Seven neutrons in the 0i13/2 shell with J = 0 and J = 2 pairing: bounds on the lowest I = 41/2 level

Seven neutrons occupy one j = 13/2 orbit, a finite basis of 14 states, as in the simplest model of ¹⁸⁹Pb on a ¹⁸²Pb core. In MeV,
H = −n₀ − 0.25 n₂,
where n_J counts the pairs of angular momentum J = 0, 2, …, 12. Bound E, the lowest of the two levels with total spin I = 41/2.

Bounds are rounded outwards (lower ones down, upper ones up), and the certificate's collected terms down. Gaps and percentages come from the printed numbers.

⟨H⟩ depends only on the mean n_J ≥ 0, so minimizing it under any conditions that every state obeys bounds E from below. There are 7·6/2 = 21 pairs, so E ≥ 21·(−1) = −21. Written as a sum over pairs, I² fixes X = 6 n₂ + 20 n₄ + 42 n₆ + 72 n₈ + 110 n₁₀ + 156 n₁₂ at I(I + 1) + 7·5·j(j + 1) = 1763/4 + 6825/4 = 2147. These sum rules give −7.24, at n₀ ≈ 7.24 and n₁₂ ≈ 13.76.

The square of the rank-k multipole operator (k = 2, …, 13) can't be negative. Recoupled into pairs, it is G_k = 7 + 2 Σ R_k(J) n_J ≥ 0, with R_k(J) = −14{13/2 13/2 J; 13/2 13/2 k} (a 6j symbol). With v particles unpaired (the seniority), the quasi-spin Casimir gives n₀ = (7 − v)(9 − v)/28. The levels divide into 1 with v = 5 and 1 with v = 7, so n₀ ≤ 2/7.

Of these 13 inequalities the minimum violates seven. Each step imposes the violated one that raises the bound most. Only the closest runners-up are named, and bounds come from the unrounded minima.
1. Imposing n₀ ≤ 2/7 gives E ≥ −2.10, at n₀ = 2/7, n₂ ≈ 7.23 and n₁₂ ≈ 13.48. In its place, G₃ (which was −17) would give −2.79, G₁₃ (which was −7.5) would give −3.50 and G₇ (which was −11) would give −4.17.
2. G₃ = 7 − (48620 n₀ + 31603 n₂ + 2105 n₄ − 19994 n₆ − 16654 n₈ + 10725 n₁₀ + 17303 n₁₂)/24310 is −12.6 there. Imposing G₃ ≥ 0 gives E ≥ −1.08, at n₀ = 2/7, n₂ ≈ 3.152, n₈ ≈ 7.280 and n₁₂ ≈ 10.281. In its place, G₁₃ (which was −3.0) would give −1.53 and G₅ (which was −7.4) would give −1.67.
3. G₅ = 7 − (184756 n₀ + 39083 n₂ − 81415 n₄ − 2886 n₆ + 64614 n₈ − 60159 n₁₀ + 73931 n₁₂)/92378 is −8.2 there. Imposing G₅ ≥ 0 gives E ≥ −0.84, at n₀ = 2/7, n₂ ≈ 2.19, n₈ ≈ 5.71, n₁₀ ≈ 6.03 and n₁₂ ≈ 6.80. In its place, G₁₀ (which was −0.60) would give −1.06.
Now all 13 hold. For a certificate, subtract the conditions with rounded multipliers, collect terms, and give all 21 pairs the lowest coefficient:
H ≥ H − 0.6371 (2/7 − n₀) − 0.08298 G₃ − 0.02938 G₅ − 0.001415 (X − 2147)
≥ 2.0694 − 0.1382 n₀ − 0.1382 n₂ − 0.0471 n₄ − 0.1286 n₆ − 0.1382 n₈ − 0.1382 n₁₀ − 0.1382 n₁₂
≥ 2.0694 − 21·0.1382 ≥ −0.84.
Leaving out one group at a time, the linear program falls to −2.10 without the odd-rank G_k and to −1.59 without seniority, and can spare the even-rank G_k.

Trial states in this sector bound E from above. One of greatest G₂, with n_J ≈ 0, 1.34, 1.43, 2.07, 3.19, 5.00, 7.98, gives E ≤ −0.33. The best I = 41/2 vector in 5 determinants (4 ms), with n_J ≈ 0.29, 0.91, 0.91, 1.90, 3.92, 6.06, 7.02, gives E ≤ −0.513. (The state of seniority 5 does as well, to two decimals.) The best vector's excess of 0.327 MeV over −0.84 comes from the certificate's terms (multiplier times value in the unrounded state), led by 0.08298·1.75 for G₃ (44%), 0.0911·0.905 for n₄ (25%), 0.02938·2.48 for G₅ (22%) and 0.0096·1.90 for n₆ (6%). The other 3% is rounding.

For O of the form a†a†a† (T1) or a†a†a (T2), the three-body terms of O†O + OO† ≥ 0 cancel, which leaves 34 matrix conditions on the n_J, of size ≤ 7. Step 3 violates 18, above all T2 at rank 7/2. That one implies −32 n₀ − 79 n₂ + 171 n₄ + 53 n₆ − 46 n₈ + 62 n₁₀ − 44 n₁₂ ≥ 0, where step 3 has −370, and this cut alone gives −0.74. With all 34, a minimum (uncertified) has n_J ≈ 0.29, 1.15, 1.02, 2.06, 3.43, 5.43, 7.62.
conditions | E ≥ | gap | time
sum rules | −7.24 | 673% | <1 ms
linear program | −0.84 | 33% | <1 ms
+ T1 | −0.68 | 17% | 10 ms
+ T2 | −0.575 | 6.2% | 40 ms
Gaps to the upper bound are shares of the 1 MeV spread of the pair energies. So −0.575 ≤ E ≤ −0.513 MeV, with the lower bound from the T2 row, whose own certificate isn't printed.

Nearby spins have these numbers of levels, two lower bounds and upper bound.
I | levels | linear program | + T1, T2 | E ≤
33/2 | 5 | −1.42 | −1.19 | −1.13
35/2 | 4 | −1.00 | −0.73 | −0.54
37/2 | 4 | −0.95 | −0.68 | −0.60
39/2 | 2 | −0.90 | −0.63 | −0.40
41/2 | 2 | −0.84 | −0.58 | −0.51
43/2 | 1 | −0.59 | −0.31 | −0.09
45/2 | 1 | −0.71 | −0.45 | −0.42
49/2 | 1 | −0.39 | −0.07 | −0.06
A further trial vector, of unrestricted spin, puts the ground state at or below −1.99. Run on all 24 possible spins, listed or not, the linear program proves that it has I = 13/2, the least bound among the rest being −1.81 at I = 3/2.